A separable force with a repulsive part

An s wave u(r), with u(0) = 0, has the energy ∫u′² − g(∫Au)² + h(∫Bu)², where A = e^(−r/2), B = e^(−3r), g = 60 and h = 100. Enclose its lowest energy E₀.

Bounds are rounded outwards (lower ones down, upper ones up), and the test's values are rounded towards 1. Gaps and percentages come from the rounded numbers as printed.

Dropping both positive terms, E₀ ≥ −g∫A² = −60(1) = −60. To keep the kinetic energy, let [·, ·] be the form of the inverse of κ² − d²/dr², so that [e^(−ar), e^(−br)] = 1/((a + b)(a + κ)(b + κ)). By Cauchy–Schwarz, E₀ ≥ −κ² exactly when g([A, A] − [A, B]²/(1/h + [B, B])) ≤ 1.

Without the repulsion, κ = 8 passes, as g[A, A] = 60(4/289) = 240/289 ≤ 1. So E₀ ≥ −64.

At κ = 7, [A, A] = 4/225, [A, B] = 2/525 and [B, B] = 1/600. The test gives 60(4/225 − (2/525)²/(7/600)) ≤ 0.9921, so E₀ ≥ −49.

At κ = 13/2, [A, A] = 1/49, [A, B] = 4/931 and [B, B] = 2/1083. The test gives 60(1/49 − (4/931)²/(1283/108300)) ≥ 1.13, so E₀ < −169/4.

So −49.0 ≤ E₀ ≤ −42.2, a gap of 14% of the binding energy. Numerically (uncertified) E₀ ≈ −48.56. On the same scale the lower bounds −60.0, −64.0 and −49.0 miss it by 24%, 32% and 0.91%, and the upper by 13%.